Two-dimensional He⁺ in a trap and in an electric field of 50: a moment bootstrap for the energy, and which identities to add

An electron moves in the xz plane at distance r from a nucleus of charge 2 fixed at the origin. A harmonic trap of frequency 15 is centred on the origin. An electric field of 50 is parallel to z. E is the ground-state energy. In atomic units
  H = −∇²/2 + V, with V = −2/r + 50z + 225r²/2.
A large variational calculation gives E ≈ −4.2738 (computed). The task is to prove a lower bound without a basis set.

The configurations are |z| ≤ r. The lowest state is unique and has no nodes, so it is a function of r and z. With Δ = ∇²,
  |∇r|² = 1, |∇z|² = 1, ∇r·∇z = z/r, Δr = 1/r, Δz = 0.

Let ψ be the lowest state, ⟨X⟩ the mean of X with weight |ψ|², and g = ∇ ln ψ. For any function f, ⟨f(H − E)⟩ = 0, which after integrating by parts reads
  ⟨f|g|²/2 + f(V − E) − Δf/4⟩ = 0.
For any vector field Y, integrating by parts gives
  ⟨Y·g + div Y/2⟩ = 0,
where div(h∇v) = ∇h·∇v + hΔv. Here Y and ∇f must stay bounded near the charges, have no jumps, and grow at most like a power, so that no boundary term is left. The bootstrap keeps a few of these identities, forgets that they come from a wave function, and allows any probability distribution of the configuration and of g that satisfies them. The bound is the lowest energy of any allowed distribution. An identity that this distribution already satisfies can't improve it alone. One that it violates may not either, if other distributions tie with it. To prove a bound, add the identities with multipliers, so that f and Y become sums, and κ multiplies the virial theorem, ⟨|g|²/2 − V′/2⟩ = 0, where V′ is the derivative of V with respect to a dilation, which multiplies each term by its degree in length. Completing the square in g gives
  ⟨f(V − E) − κV′/2 − Δf/4 + div Y/2 − |Y|²/(2(f + κ))⟩ ≤ 0, provided that f ≥ 0 and f + κ ≥ 0.
So if the function in these brackets is nowhere negative with E₀ in place of E, then (E − E₀)⟨f⟩ ≥ 0, and E ≥ E₀. “Proved” means that this was verified rigorously for all configurations by Bernstein subdivision. Proved bounds are rounded down, and the gaps and their percentages come from the bounds and E as printed. Limits are for ε → 0⁺, and a vanishing probability can still add to a mean that is large there. The distributions are rounded, so they meet even the kept identities only to within about 3% of their terms.

Each round scans a list of 28 simple identities for single additions, taking each f with its matching Y. It also looks for groups, by adding all the identities up to some degree and, if they gain, dropping the least useful in turn. It sets aside additions that gain too little, are numerically doubtful, or would bring more than 6 new identities or 17 in all. Of the rest it keeps the one with the largest estimate of ln(old gap/new gap)/(n + 1), even if another has a better bound. Here n is the number of identities added, and the gap is to the computed E. Any other additions shown are picked afterwards, and only if their bounds are worse and don't nearly tie. The tests on the distributions also come afterwards, and play no part in the choice.

Start with (1) and (2):
  (1) f = 1: ⟨|g|²⟩/2 − 2⟨1/r⟩ + 50⟨z⟩ + 225⟨r²⟩/2 − E = 0.
  (2) Y = ∇r: ⟨∇r·g⟩ + ⟨1/r⟩/2 = 0.
With f = 1 and Y = 4∇r, E ≥ −13.6 is proved, which leaves a gap of 9.3 to the computed E.
The allowed distribution with the lowest energy is about this one (computed), which no wave function has:
  probability 1 at r = 0.22, z = −0.22 (along −z), with g = −4∇r
  probability 3.5ε at r = ε, z = ε (at the origin, along +z), with g = −4∇r

Round 1. Some of the candidate identities, tested on this distribution with E = −13.6:
  (3) Y = ∇z: ⟨∇z·g⟩ = 0.
    Here the left side is 4.00.
  (4) Y = z∇r: ⟨z∇r·g⟩ + ⟨z/r⟩ = 0.
    Here the left side is 0.88 − 1.00 ≈ −0.12.
  (5) Y = z∇z: ⟨z∇z·g⟩ + 1/2 = 0.
    Here the left side is −0.880 + 0.500 ≈ −0.380.
  (6) Y = r∇r: ⟨r∇r·g⟩ + 1 = 0.
    Here the left side is −0.88 + 1.00 ≈ 0.12.
  (7) The virial theorem, from ⟨[H, G]⟩ = 0 for the generator G of dilations: ⟨|g|²⟩/2 − ⟨1/r⟩ − 25⟨z⟩ − 225⟨r²⟩/2 = 0.
    Here the left side is 8.00 − 8.05 + 5.50 − 5.45 ≈ 0.00.
Adding identities to those kept so far would give (computed):
  (3), (4), (5) and (6): E ≥ −5.9
  (3): E ≥ −9.5
  (7): no gain (meaning under about 1% of what is left to gain)
  (6): no gain
Keep (3), (4), (5) and (6). Leaving one of them out would give, for example (computed):
  (3), (4) and (5) alone: E ≥ −9.2
  (3), (4) and (6) alone: E ≥ −6.7
With f = 1 and Y = (4 + 8.7r + 3.6z)∇r + (1.79 − 1.8z)∇z, E ≥ −5.91 is proved, which leaves a gap of 1.6.

Round 2. Some of the candidate identities:
  (8) f = r²: ⟨r²|g|²⟩/2 − 1 − 2⟨r⟩ + 50⟨r²z⟩ + 225⟨r⁴⟩/2 − E⟨r²⟩ = 0.
  (9) Y = r²∇r: ⟨r²∇r·g⟩ + 3⟨r⟩/2 = 0.
  (10) f = r: ⟨r|g|²⟩/2 − ⟨1/r⟩/4 − 2 + 50⟨rz⟩ + 225⟨r³⟩/2 − E⟨r⟩ = 0.
  (11) Y = r∇z: ⟨r∇z·g⟩ + ⟨z/r⟩/2 = 0.
Adding identities to those kept so far would give (computed):
  (8) and (9): E ≥ −4.83
  (10): no gain
  (7): no gain
  (11): E ≥ −5.87
Keep (8) and (9). Leaving one of them out would give, for example (computed):
  (8) alone: no gain
With f = 1 + 2.4r² and Y = (4.061 + 7.4r + 5.8z + 30r²)∇r + (1.66 − 1.9z)∇z, E ≥ −4.86 is proved, which leaves a gap of 0.59.

Round 3. Some of the candidate identities:
  (12) Y = z²∇z: ⟨z²∇z·g⟩ + ⟨z⟩ = 0.
  (13) f = rz: ⟨rz|g|²⟩/2 − 3⟨z/r⟩/4 − 2⟨z⟩ + 50⟨rz²⟩ + 225⟨r³z⟩/2 − E⟨rz⟩ = 0.
  (14) Y = rz∇r: ⟨rz∇r·g⟩ + 3⟨z⟩/2 = 0.
Adding identities to those kept so far would give (computed):
  (12): no gain
  (10): no gain
  (7): E ≥ −4.75
  (13) and (14): E ≥ −4.46
Keep (13) and (14). Leaving one of them out would give, for example (computed):
  (13) alone: E ≥ −4.71
  (14) alone: E ≥ −4.55
With f = 1 + 0.77r² − 0.7rz and Y = (4 + 7.01r + 5.52z + 15r² − 11rz)∇r + (1.603 − 1.89z)∇z, E ≥ −4.465 is proved, which leaves a gap of 0.19.

Round 4. Adding identities to those kept so far would give (computed):
  (10): E ≥ −4.457
  (7), (10) and (11): E ≥ −4.318
  (7): E ≥ −4.437
Keep (7), (10) and (11). Leaving one of them out would give, for example (computed):
  (7) and (10) alone: E ≥ −4.432
  (10) and (11) alone: E ≥ −4.385
With f = 1 + 0.76r + 0.45r² − 0.4rz, Y = (4.641 + 8.4r + 2.843z + 21r² − 7.5rz)∇r + (1.3627 + 5r − 0.79z)∇z and κ = 0.13, E ≥ −4.319 is proved, which leaves a gap of 0.045.

Round 5. Some of the candidate identities:
  (15) Y = rz∇z: ⟨rz∇z·g⟩ + ⟨r⟩/2 + ⟨z²/r⟩/2 = 0.
  (16) Y = z²∇r: ⟨z²∇r·g⟩ + 3⟨z²/r⟩/2 = 0.
  (17) Y = r²z∇r: ⟨r²z∇r·g⟩ + 2⟨rz⟩ = 0.
Adding identities to those kept so far would give (computed):
  (15): E ≥ −4.310
  (12): no gain
  (16): E ≥ −4.302
  (17): E ≥ −4.316
Keep (16). With f = 1 + 0.9r + 0.363r² − 0.27rz, Y = (4.7318 + 9.022r + 3.496z + 21.6r² − 6.2rz + 0.6z²)∇r + (1.4357 + 4.6r − 0.965z)∇z and κ = 0.14, E ≥ −4.304 is proved, which leaves a gap of 0.030.

Round 6. Some of the candidate identities:
  (18) f = rz²: ⟨rz²|g|²⟩/2 − ⟨r⟩/2 − 5⟨z²/r⟩/4 − 2⟨z²⟩ + 50⟨rz³⟩ + 225⟨r³z²⟩/2 − E⟨rz²⟩ = 0.
  (19) Y = rz²∇r: ⟨rz²∇r·g⟩ + 2⟨z²⟩ = 0.
  (20) f = z: ⟨z|g|²⟩/2 − 2⟨z/r⟩ + 50⟨z²⟩ + 225⟨r²z⟩/2 − E⟨z⟩ = 0.
  (21) f = z²: ⟨z²|g|²⟩/2 − 1/2 − 2⟨z²/r⟩ + 50⟨z³⟩ + 225⟨r²z²⟩/2 − E⟨z²⟩ = 0.
Adding identities to those kept so far would give (computed):
  (18) and (19): E ≥ −4.3002
  (20): E ≥ −4.3019
  (12), (20) and (21): E ≥ −4.2956
  (15): no gain
Keep (12), (20) and (21). Leaving one of them out would give, for example (computed):
  (20) and (21) alone: E ≥ −4.2985
  (12) and (20) alone: E ≥ −4.3019
With f = 1 + r + 0.15z + 0.239r² − 0.322rz + 0.12z², Y = (4.80112 + 9.437r + 4.5204z + 21.6r² − 5rz + 1.8z²)∇r + (1.566 + 4.2r − 0.761z + 0.17z²)∇z and κ = 0.15, E ≥ −4.297 is proved, which leaves a gap of 0.023.

With 17 identities, the gap is 0.25% of the first one.